Stark shift of FOI at 40 kV/cm

Treat FOI as a rigid rotor with principal axes a, b and c, ignoring nuclear spin. Its calculated dipole (B3LYP/def2-TZVPPD) is 2.2 D along the a axis and 0.29 D along the b axis. With no angular momentum about the field, a state is a function of the field's direction n = (x, y, z) in the frame (a, b, c). In GHz, with its rounded rotational constants, a coupling of 0.5034 per D·kV/cm and L = −i n×∇ on the unit sphere,

H = 45.3 L_x² + 3.14 L_y² + 2.94 L_z² − 44.3x − 5.8y.

Bound its lowest eigenvalue E, and how well 40 kV/cm orients the dipole. All claims are about this model, not about experiment.

Bounds, including derived ones and any figure marked "at least", are rounded outwards (lower ones down, upper ones up), and the field term's minimum is rounded down. Gaps and percentages come from the printed bounds.

The field term alone gives E ≥ −44.6781. To use the kinetic energy, take Barta's bound E ≥ min Hψ/ψ with ψ = exp(k·n). The linear part of this local energy is (6.08k_x − 44.3)x + (48.24k_y − 5.8)y, when k_z = 0, and the rest is −45.3(n×k)_x² − 3.14(n×k)_y² − 2.94(n×k)_z². Cancelling the linear part, with k ≈ (7.29, 0.12, 0), proves E ≥ −168, worse than before. The better choice k = (2.4, 0.09, 0) has

Hψ/ψ ≈ −29.708x − 1.4584y − 0.0238x² + 1.2701xy − 16.9344y² − 18.4533z².

Add 18.454(x² + y² + z² − 1), which is zero, and complete the squares:

18.43(x + 0.03446y − 0.806)² + 1.498(y − 0.1451)² + 0.00067z² − 30.4573.

Done in exact fractions, this gives E ≥ −30.458.

From above, k = (2.7, 0.1, 0) has |⟨n⟩| = coth 2|k| − 1/(2|k|) = 0.8149822, with |k| = 2.701851, and energy (0.8149822/2.701851)(3.04·2.7² + 24.12·0.1² − 44.3·2.7 − 5.8·0.1). Hence E ≤ −29.496.

For a convergent ladder, keep the spherical harmonics up to J, and within the rest replace the field term by its minimum, about −44.6781. That lowers H and leaves only shell J + 1 coupled; higher shells lie above 2.94(J + 2)(J + 3) − 44.6781. At J = 0 the coupled levels solve E = −44.3²/[3(−38.60 − E)] − 5.8²/[3(3.56 − E)], the rest of shell 1 lies at 3.76, and the bound is the least of all these.

J | lower | Ritz (upper) | gap/|E| | time
0 | −52 | 0 | 176% | 4 ms
1 | −43 | −22 | 71% | 6 ms
2 | −32.2 | −28.3 | 13% | 6 ms
3 | −29.66 | −29.42 | 0.81% | 6 ms
4 | −29.5409 | −29.5316 | 0.031% | 7 ms
5 | −29.53753 | −29.53729 | 0.00081% | 8 ms
6 | −29.537461 | −29.537457 | 1.4×10⁻⁵% | 10 ms
7 | −29.537461 | −29.537460 | 3.4×10⁻⁶% | 20 ms

So the exponentials miss E by 3.1% from below and 0.14% from above, and the ladder passes them at J = 3 and J = 4. Second-order perturbation theory, −(44.3²/6.08 + 5.8²/48.24)/3 = −107.8, is too low by at least 78. Harmonic libration about the field, with quanta 16.21 and 18.55, gives half their sum less 44.6781, or −27.3, too high by at least 2.2. Taken alone, the dipole along a gives [−29.450, −29.449] and the dipole along b gives [−0.23210, −0.23209]; their sum is too low by at least 0.14.

E is concave in the field, and its slope against the relative field is −√(44.3² + 5.8²)⟨cos⟩, for the angle between dipole and field. At 39.6 and 40.4 kV/cm it is at least −29.1757 and −29.89965, against at most −29.53746 midway. So (−29.1757 + 29.53746)/0.01 ≤ √(44.3² + 5.8²)⟨cos⟩ ≤ (−29.53746 + 29.89965)/0.01, and for FOI ⟨cos⟩ lies in [0.80970, 0.81067]. The last Ritz state has ⟨n⟩ = (0.813, 0.03, 0), uncertified, for a dipole along (0.992, 0.13, 0). The next eigenvalue of this H, 6.08 above E without a field, lies in [−0.3189996, −0.3189955] by the last row's matrices, which is 29.2184 to 29.2185 above it.

Gaps and ratios use the printed bounds unless stated. Intermediate decimals and uncertified values are each rounded from full precision. The comparisons with E use the table's best bounds, which are tighter than the worked exponentials'.